Two fermions and an impurity in a one-dimensional trap

Two identical fermions A of mass 2 and an atom B of mass 1 move on a continuous line, each in a harmonic trap with ħ = ω = 1. Pairs repel by gδ(x − x′), with g(AB) = 3. E is the lowest level of even parity of the internal motion, without the centre of mass's ½.

Bounds are rounded outwards (lower ones down, upper ones up). Gaps come from the printed numbers.

In mass-scaled coordinates this is a plane oscillator, where a pair of reduced mass μ makes a δ line of strength γ = g√μ: 3√(2/3) = 2.4495 for AB. Each ordering fills a wedge of angle φ, with cos²φ = 1 × (2/3)/2² = 1/6 (65.905°) for AAB and cos²φ = (2/3) × (2/3)/1² = 4/9 (48.190°) for ABA. Free levels are 3, 5, 5, 7, 7, 7, 9, 9, …, and hard cores on all three pairs give 1 + 180°/65.905° in AAB, so 3 ≤ E ≤ 3.732.

In the free state with (1, 1) quanta along and across AA, √π V = 2 × 2.4495 × 5/12 ≈ 2.041, so first order estimates 3 + 2.041/√π = 4.152, beyond even the hard-core value.

Weinstein weakens each line by letting it act on only n Hermite modes. With G their free resolvent, each negative eigenvalue of 1/γ + G(ε) is a level lifted above ε. Take ε = 3.21 and the mode exp(−x²/2), which leaves 2.71 for the motion across. On one line G = Γ(−1.105)/2Γ(−0.605) = −1.2447. Between lines √π G = Σⱼ C(2j, j) 4⁻ʲ cos²ʲφ/(2j + 1 − ε):
AB and the other AB: −1/2.21 − (2/9)/0.21 + (2/27)/1.79 + (20/729)/3.79 + (70/6561)/5.79 + …, so the whole series gives G = −0.8234.
On the normalized difference of the AB modes, 1/γ + G = 0.4082 − 1.2447 + 0.8234 ≈ −0.013. Of one free level under 3.21, none can stay, so E ≥ 3.21. At 3.26, 0.134 lifts zero of one, too few.

Rayleigh–Ritz with polynomials in each wedge's polar coordinates gives upper bounds. Gaps are relative to the shift from 3, about 0.478.
n | trial functions | lower | upper | gap | time
1 | hard cores | 3.21 | 3.74 | 111% | 40 ms
2 | 10 | 3.477 | 3.504 | 5.6% | 50 ms
4 | 36 | 3.477961 | 3.477999 | 0.0079% | 60 ms
8 | 78 | 3.4779784 | 3.4779799 | 0.00031% | 80 ms
16 | 170 | 3.47797962 | 3.47797974 | 2.5×10⁻⁵% | 0.14 s
So 3.47797962 ≤ E ≤ 3.47797974.

The same methods enclose the other low levels of this symmetry.
level | free | bounds (lower at n = 8) | all cores hard
second | 5 | [5.441390, 5.441397] | 3 + 180°/65.905° ≈ 5.731 in AAB
third | 5 | [5.957464, 5.957465] | 1 + 360°/65.905° ≈ 6.462 in AAB
fourth | 7 | [7.413278, 7.413296] | 5 + 180°/65.905° ≈ 7.731 in AAB
fifth | 7 | [7.463640, 7.463642] | 3 + 360°/65.905° ≈ 8.462 in AAB
sixth | 7 | [7.938007, 7.938008] | 1 + 360°/48.190° ≈ 8.470 in ABA

Scaling all couplings:
g(AB) | lower at n = 16 | upper
0.3 | 3.1025104 | 3.1025105
1.5 | 3.3448355 | 3.3448356
6 | 3.5838223 | 3.5838227
30 | 3.6978864 | 3.6978871